Laser alignment of 1,3-oxathietane at 50 GW/cm²

Treat 1,3-oxathietane (SMILES C1OCS1) as a rigid rotor with polarizabilities 7.54, 7.74 and 6.11 Å³ along its principal axes of inertia a, b and c (B3LYP/def2-SVPD), in a linearly polarized, nonresonant laser. With no angular momentum about the polarization, a state is a function of the polarization's direction n = (x, y, z) in that frame. In GHz, with L = −i n×∇ on the unit sphere, rounded rotational constants, a coupling of 0.3163 per Å³·GW/cm² and an isotropic shift dropped,

H = 11.7 L_x² + 6.76 L_y² + 4.54 L_z² − 22.6x² − 25.8y².

Ignoring nuclear spin, bound the ground level E, the distance δ to the lowest level that is odd under n → −n, and the alignment ⟨y²⟩. All claims are about this model, not about experiment.

Bounds, including derived ones, are rounded outwards (lower ones down, upper ones up). Percentages come from the printed numbers.

Write X = x², Y = y² and Z = z², so that X + Y + Z = 1. Since ‖(iL_x − w·yz)ψ‖² ≥ 0, L_x² ≥ w(Z − Y) − w²YZ for any real w, and cyclically for the other axes. The choices w = (−0.717, 0.864, 0.097) give

11.7 L_x² ≥ −8.3889(Z − Y) − 6.0148413YZ,
6.76 L_y² ≥ 5.84064(X − Z) − 5.04631296ZX,
4.54 L_z² ≥ 0.44038(Y − X) − 0.04271686XY,

so H ≥ U ≈ −17.1997X − 16.9707Y − 14.2295Z − 6.0148YZ − 5.0463ZX − 0.0427XY. A quadratic on a triangle is lowest at a corner, or at a stationary point of an edge or of the inside. The corners give −17.1997, −16.9707 and −14.2295, and the stationary points −17.4162 at (0, 0.728, 0.272) and −17.4133 at (0.794, 0, 0.206). Hence E ≥ −17.417, where the potential alone gives −25.8.

The table shows what each square is worth, with the other w's optimized again. If the w's add to zero, U is the local energy of the exponential of a quadratic form, as in Barta's method. Slack is the distance to the best upper bound below, −16.9922621, relative to the zero-point energy 8.81.

choice | bound | slack
all three free | −17.417 | 4.8%
sum zero: (−0.773, 0.769, 0.004) | −17.462 | 5.3%
without 11.7 L_x² | −20.33 | 38%
without 6.76 L_y² | −18.80 | 21%
without 4.54 L_z² | −17.466 | 5.4%

From above, a constant has energy −48.4/3, so E ≤ −16.133, too high by 9.8% of the zero-point energy. To converge, keep the spherical harmonics of one parity up to degree J (Ritz's upper bound), and among the rest replace the potential by −25.8. That lowers H and leaves only degree J + 2 coupled, while higher degrees lie above 4.54(J + 4)(J + 5) − 25.8.

J (even, odd) | E | odd level | δ | time
0, 1 | [−17.3, −16.1] | [−7.77, −7.41] | [8.3, 9.9] | 10 ms
2, 3 | [−16.9926, −16.9893] | [−7.71023, −7.70973] | [9.2790, 9.2829] | 10 ms
4, 5 | [−16.9922638, −16.9922621] | [−7.71019241, −7.71019224] | [9.28206, 9.28208] | 10 ms

This passes the three squares at J = 0. Without the laser δ would be 11.3, so it is now 0.82 of that. E is concave in the coefficient 25.8 of −y², with slope −⟨y²⟩. It is at least −16.88299 at 25.5 and −17.10198 at 26.1, and at most −16.99226 midway. So (−16.88299 + 16.99226)/0.3 ≤ ⟨y²⟩ ≤ (−16.99226 + 17.10198)/0.3, and the b axis of 1,3-oxathietane has 0.3642 ≤ ⟨y²⟩ ≤ 0.3658. The last Ritz state has means (0.37, 0.365, 0.266) for (X, Y, Z), uncertified.

Gaps and ratios use the printed bounds unless stated. Intermediate decimals and uncertified values are each rounded from full precision.